At which order in the interaction does each density-matrix bound fail? The pentazolate ion (N₅⁻), (6e, 5o)

The model geometry is planar D5h, with these bond lengths in Å: N1–N2, N1–N5, N2–N3, N3–N4, N4–N5 1.31. H is the Coulomb Hamiltonian of 6 electrons in the 5 active orbitals of a ¹A₁ CASSCF/def2-SVP solution, with 15 inner orbitals (9 a₁, 6 b₂) kept full. The orbitals listed are the canonical Hartree–Fock orbitals of this H. This finite model is defined by its integrals in double precision, and its lower bounds say nothing about the continuum.

Orbitals (C2v labels; main atomic weights):
1 (b₁): π(N–N); N 2p 100%
2 (a₂): π(N2–N3, N4–N5); N2/N5 2p 72%, N3/N4 2p 27%
3 (b₁): π(N–N); N3/N4 2p 52%, N1 2p 40%
4 (a₂): π*(N–N); N3/N4 2p 72%, N2/N5 2p 28%
5 (b₁): π*(N1–N2, N1–N5); N2/N5 2p 52%, N1 2p 40%

The determinant Φ with occupations |22200⟩ lies at −271.9581 hartree. E is H's lowest singlet eigenvalue, in millihartree (mEh) from there, and −E will be called the correlation energy. Now let F be Φ's Fock operator and H(λ) = F + λ(H − F), with integrals again in double precision. E(λ) is its lowest singlet eigenvalue minus ⟨Φ|H(λ)|Φ⟩. How do the lower bounds on E(λ)/λ² depend on λ?

Energy bounds are rounded outwards (lower ones down, upper ones up). The gaps and percentages that follow come from the printed numbers, and are rounded up where marked ≤.

⟨H⟩ is linear in the one- and two-electron density matrices (the moments), so its minimum under conditions that every state obeys is a lower bound, here certified in interval arithmetic. The minimizing moments are called the optimum. With annihilators a, occupations n = a†a and their total N, ⟨B†B⟩ ≥ 0 for any linear combination B of monomials aa (D), a†a† (Q) or a†a (G). For aaa (T1) or a†aa (T2), the three-electron terms cancel in ⟨B†B + BB†⟩ ≥ 0. The moments are spin-invariant, and obey the sum rules ⟨X(N − 6)⟩ = ⟨XS_z⟩ = 0 for X = 1 or a†a.

The orbital energies are −460, −214, −214, 437, 437 mEh. As λ → 0, E/λ² tends to the MP2 energy. In it, moving electrons i,j → a,b gives −c(x² + y² − xy)/Δ, with the repulsion integrals x = (i,a|j,b) and y = (i,b|j,a), the rise Δ in orbital energies, and c = 1, 2 or 4 orderings of the indices. The largest terms are:
2,3 → 4,5: (2,4|3,5) = −28 and (2,5|3,4) = 28, so −4×(28² + 28² + 28×28)/1302 = −7.2
2,2 → 5,5: (2,5|2,5) = 88, so −88²/1302 = −5.9
2,2 → 4,4: (2,4|2,4) = 88, so −88²/1302 = −5.9
3,3 → 4,4: (3,4|3,4) = 88, so −88²/1302 = −5.9
3,3 → 5,5: (3,5|3,5) = 88, so −88²/1302 = −5.9
1,2 → 4,5: (1,4|2,5) = −41 and (1,5|2,4) = −41, so −4×(41² + 41² − 41×41)/1548 = −4.3
1,3 → 5,5: (1,5|3,5) = −41, so −2×41²/1548 = −2.2
From unrounded integrals, all terms add up to −43.88 (uncertified).

Bounds on E/λ², from above by the numerically exact full-CI state Ψ, with each gap as a share of that correlation energy. Pauli caps each spin orbital at one electron, and – was not solved. At λ = 2, the lowest state is no longer one that resembles Φ.
λ | weight of Φ | upper | D+Pauli | DQ | DG | DQG | DQG+T1 | DQG+T1+T2
1/32 | 0.99997 | −44.3812 | −28782 (64752%) | −108.7 (145%) | −52.22 (18%) | −44.5642 (0.41%) | −44.3971 (0.036%) | –
1/16 | 0.99987 | −44.8909 | −14568 (32352%) | −109.5 (144%) | −53.00 (18%) | −45.0669 (0.39%) | −44.9078 (0.038%) | –
1/8 | 0.9995 | −45.9488 | −7464 (16144%) | −111.2 (142%) | −54.64 (19%) | −46.163 (0.47%) | −45.9716 (0.050%) | −45.9489 (≤ 0.00022%)
1/4 | 0.9976 | −48.2305 | −3917 (8021%) | −115.0 (138%) | −58.26 (21%) | −48.650 (0.87%) | −48.3212 (0.19%) | −48.2307 (≤ 0.00042%)
1/2 | 0.9883 | −53.5751 | −2150 (3913%) | −123.5 (131%) | −67.26 (26%) | −54.822 (2.3%) | −53.878 (0.57%) | −53.5769 (0.0034%)
1 | 0.926 | −68.5609 | −1255 (1730%) | −147.1 (115%) | −96.7 (41%) | −74.48 (8.6%) | −69.520 (1.4%) | −68.6405 (0.12%)
2 | 0.000 | −128.78 | −770 (498%) | −309.0 (140%) | −202.0 (57%) | −150.4 (17%) | −145.46 (13%) | −142.32 (11%)
−1/2 | 0.9942 | −37.2987 | −2252 (5938%) | −96.7 (159%) | −42.13 (13%) | −38.158 (2.3%) | −37.3644 (0.18%) | −37.2996 (0.0024%)
−1 | 0.982 | −32.5739 | −1295 (3876%) | −88.4 (171%) | −37.72 (16%) | −34.159 (4.9%) | −32.783 (0.64%) | −32.5839 (0.031%)
seconds at λ = 1 | – | – | 0.01 | 0.02 | 0.02 | 0.02 | 0.03 | 0.1

If a gap in E goes as λᵖ, then doubling λ multiplies the gap in E/λ² by 2ᵖ⁻².
conditions | λ | p
D+Pauli | 1/32 to 1/16 | 2 + log₂(14523.1091/28737.6188) = 1.0
DQ | 1/32 to 1/16 | 2 + log₂(64.6091/64.3188) = 2.0
DG | 1/32 to 1/16 | 2 + log₂(8.1091/7.8388) = 2.0
DQG | 1/32 to 1/16 | 2 + log₂(0.1760/0.1830) = 1.9
DQG+T1 | 1/32 to 1/16 | 2 + log₂(0.0169/0.0159) = 2.1
DQG+T1+T2 | 1/2 to 1 | 2 + log₂(0.0796/0.0018) = 7.5
To judge by these couplings: D+Pauli fails already at first order; DQ, DG, DQG and DQG+T1 get the second-order (MP2) term wrong; DQG+T1+T2 has an error that falls much faster than λ².

An eigenvalue is the least value of a condition's mean square over B with coefficients of norm 1. These are uncertified, like the moments below (– if above −10⁻⁵).
λ | 1/8 | 1/4 | 1/2 | 1 | 2 | −1/2 | −1
G at the DQ optimum | −0.0026 | −0.011 | −0.050 | −0.24 | −0.67 | −0.030 | −0.092
T1 at the DQG optimum | −0.00001 | −0.00008 | −0.00076 | −0.010 | −0.098 | −0.00026 | −0.0013
T2 at the DQG optimum | −0.00002 | −0.00013 | −0.00098 | −0.012 | −0.17 | −0.00045 | −0.0022

At λ = 1/4, the DQ optimum violates G, for example on orbitals 2 [π(N2–N3, N4–N5)] and 3 [π(N–N)]. Take B₁ = a†₂↑a₃↑ and B₂ = a†₃↓a₂↓.
rounded mean of | Ψ | DQ
B₁†B₁ = (1−n₂↑)n₃↑ = n₃↑ − n₂↑n₃↑ | 0.0009 | 0.0000
B₂†B₂ = n₂↓(1−n₃↓) = n₂↓ − n₂↓n₃↓ | 0.0009 | 0.0000
B₁†B₂ = a†₃↑a₂↑a†₃↓a₂↓ = a†₃↑a†₃↓a₂↓a₂↑ | 0.0007 | 0.0035
In the last column B₁ has a mean square of about zero, which by Cauchy–Schwarz leaves no room for such a cross term. For B = B₁ − B₂, ⟨B†B⟩ = 0.0000 + 0.0000 − 2×0.0035 = −0.0070, against 0.0004 in Ψ.

At λ = 1/4, the DQG optimum violates T1, for example on orbitals 1 [π(N–N)], 2 [π(N2–N3, N4–N5)], 3 [π(N–N)], 4 [π*(N–N)] and 5 [π*(N1–N2, N1–N5)]. Take B₁ = a₃↑a₂↑a₁↓, B₂ = a₃↓a₂↑a₁↑, B₃ = a₄↓a₄↑a₂↑ and B₄ = a₅↓a₅↑a₂↑ (braces are anticommutators).
rounded mean of | Ψ | DQG
{B₁†, B₁} = n₁↓n₂↑n₃↑ + (1−n₁↓)(1−n₂↑)(1−n₃↑) = 1 − n₁↓ − n₂↑ − n₃↑ + n₁↓n₂↑ + n₁↓n₃↑ + n₂↑n₃↑ | 0.997991 | 0.998055
{B₂†, B₂} = n₁↑n₂↑n₃↓ + (1−n₁↑)(1−n₂↑)(1−n₃↓) | 0.997802 | 0.997868
{B₃†, B₃} = n₂↑n₄↑n₄↓ + (1−n₂↑)(1−n₄↑)(1−n₄↓) | 0.000869 | 0.000817
{B₄†, B₄} = n₂↑n₅↑n₅↓ + (1−n₂↑)(1−n₅↑)(1−n₅↓) | 0.000869 | 0.000817
{B₁†, B₂} = [n₂↑ + (1−n₂↑)]a†₁↓a†₃↑a₃↓a₁↑ = a†₁↓a†₃↑a₃↓a₁↑ | −0.000123 | −0.000120
{B₁†, B₃} = −[n₂↑ + (1−n₂↑)]a†₁↓a†₃↑a₄↓a₄↑ = −a†₁↓a†₃↑a₄↓a₄↑ | −0.007819 | −0.008259
{B₁†, B₄} = −[n₂↑ + (1−n₂↑)]a†₁↓a†₃↑a₅↓a₅↑ = −a†₁↓a†₃↑a₅↓a₅↑ | 0.007819 | 0.008259
{B₂†, B₃} = −[n₂↑ + (1−n₂↑)]a†₁↑a†₃↓a₄↓a₄↑ = −a†₁↑a†₃↓a₄↓a₄↑ | 0.007819 | 0.008259
{B₂†, B₄} = −[n₂↑ + (1−n₂↑)]a†₁↑a†₃↓a₅↓a₅↑ = −a†₁↑a†₃↓a₅↓a₅↑ | −0.007819 | −0.008259
{B₃†, B₄} = [n₂↑ + (1−n₂↑)]a†₄↑a†₄↓a₅↓a₅↑ = a†₄↑a†₄↓a₅↓a₅↑ | 0.000624 | 0.000574
For B = B₁ − B₂ + 50B₃ − 50B₄, the last column gives ⟨B†B + BB†⟩ = 0.998055 + 0.997868 + 2500×0.000817 + 2500×0.000817 + 2×0.000120 − 100×0.008259 − 100×0.008259 − 100×0.008259 − 100×0.008259 − 5000×0.000574 = −0.092437, against 0.093439 in Ψ.

At λ = 1/4, the DQG optimum violates T2, for example on orbitals 1 [π(N–N)], 2 [π(N2–N3, N4–N5)], 3 [π(N–N)], 4 [π*(N–N)] and 5 [π*(N1–N2, N1–N5)]. Take B₁ = a†₃↓a₂↑a₁↑, B₂ = a†₁↓a₃↑a₂↑, B₃ = a†₅↓a₅↑a₂↑ and B₄ = a†₄↓a₄↑a₂↑.
rounded mean of | Ψ | DQG
{B₁†, B₁} = n₁↑n₂↑(1−n₃↓) + (1−n₁↑)(1−n₂↑)n₃↓ = n₃↓ + n₁↑n₂↑ − n₁↑n₃↓ − n₂↑n₃↓ | 0.000798 | 0.000768
{B₂†, B₂} = (1−n₁↓)n₂↑n₃↑ + n₁↓(1−n₂↑)(1−n₃↑) | 0.000302 | 0.000303
{B₃†, B₃} = n₂↑n₅↑(1−n₅↓) + (1−n₂↑)(1−n₅↑)n₅↓ | 0.000190 | 0.000187
{B₄†, B₄} = n₂↑n₄↑(1−n₄↓) + (1−n₂↑)(1−n₄↑)n₄↓ | 0.000190 | 0.000187
{B₁†, B₂} = [n₂↑ + (1−n₂↑)]a†₁↑a†₁↓a₃↓a₃↑ = a†₁↑a†₁↓a₃↓a₃↑ | 0.000333 | 0.000325
{B₁†, B₃} = −[n₂↑ + (1−n₂↑)]a†₁↑a†₅↓a₅↑a₃↓ = −a†₁↑a†₅↓a₅↑a₃↓ | 0.000091 | 0.000109
{B₁†, B₄} = −[n₂↑ + (1−n₂↑)]a†₁↑a†₄↓a₄↑a₃↓ = −a†₁↑a†₄↓a₄↑a₃↓ | −0.000091 | −0.000109
{B₂†, B₃} = [n₂↑ + (1−n₂↑)]a†₃↑a†₅↓a₅↑a₁↓ = a†₃↑a†₅↓a₅↑a₁↓ | −0.000091 | −0.000109
{B₂†, B₄} = [n₂↑ + (1−n₂↑)]a†₃↑a†₄↓a₄↑a₁↓ = a†₃↑a†₄↓a₄↑a₁↓ | 0.000091 | 0.000109
{B₃†, B₄} = [n₂↑ + (1−n₂↑)]a†₄↓a†₅↑a₅↓a₄↑ = a†₄↓a†₅↑a₅↓a₄↑ | −0.000055 | −0.000037
For B = B₁ − 2B₂ − B₃ + B₄, the last column gives ⟨B†B + BB†⟩ = 0.000768 + 4×0.000303 + 0.000187 + 0.000187 − 4×0.000325 − 2×0.000109 − 2×0.000109 − 4×0.000109 − 4×0.000109 + 2×0.000037 = −0.000180, against 0.000072 in Ψ.

At λ = 2, the DQ optimum violates G, for example on orbitals 2 [π(N2–N3, N4–N5)], 3 [π(N–N)], 4 [π*(N–N)] and 5 [π*(N1–N2, N1–N5)]. Take B₁ = a†₂↑a₃↓, B₂ = a†₄↑a₅↓ and B₃ = a†₅↑a₄↓.
rounded mean of | Ψ | DQ
B₁†B₁ = (1−n₂↑)n₃↓ = n₃↓ − n₂↑n₃↓ | 0.235 | 0.231
B₂†B₂ = (1−n₄↑)n₅↓ = n₅↓ − n₄↑n₅↓ | 0.238 | 0.183
B₃†B₃ = n₄↓(1−n₅↑) = n₄↓ − n₄↓n₅↑ | 0.262 | 0.183
B₁†B₂ = a†₃↓a₂↑a†₄↑a₅↓ = a†₃↓a†₄↑a₅↓a₂↑ | −0.008 | −0.194
B₁†B₃ = a†₃↓a₂↑a†₅↑a₄↓ = a†₃↓a†₅↑a₄↓a₂↑ | 0.097 | 0.194
B₂†B₃ = a†₅↓a₄↑a†₅↑a₄↓ = −a†₅↑a†₅↓a₄↓a₄↑ | 0.116 | 0.148
For B = B₁ + B₂ − B₃, the last column gives ⟨B†B⟩ = 0.231 + 0.183 + 0.183 − 2×0.194 − 2×0.194 − 2×0.148 = −0.475, against 0.293 in Ψ.

At λ = −1, the DG optimum violates Q, for example on orbitals 2 [π(N2–N3, N4–N5)], 3 [π(N–N)], 4 [π*(N–N)] and 5 [π*(N1–N2, N1–N5)]. Take B₁ = a†₃↓a†₄↑ and B₂ = a†₂↑a†₅↓.
rounded mean of | Ψ | DG
B₁†B₁ = (1−n₃↓)(1−n₄↑) = 1 − n₃↓ − n₄↑ + n₃↓n₄↑ | 0.0044 | 0.0028
B₂†B₂ = (1−n₂↑)(1−n₅↓) = 1 − n₂↑ − n₅↓ + n₂↑n₅↓ | 0.0044 | 0.0028
B₁†B₂ = a₄↑a₃↓a†₂↑a†₅↓ = a†₂↑a†₅↓a₄↑a₃↓ | 0.0036 | 0.0042
In the last column the cross term's size exceeds the Cauchy–Schwarz limit √(0.0028×0.0028) = 0.0028. For B = B₁ − B₂, ⟨B†B⟩ = 0.0028 + 0.0028 − 2×0.0042 = −0.0028, against 0.0016 in Ψ.

The DQ gap is 2.8 times the DG gap with repulsion (λ = 1), and 11 times it with attraction (λ = −1).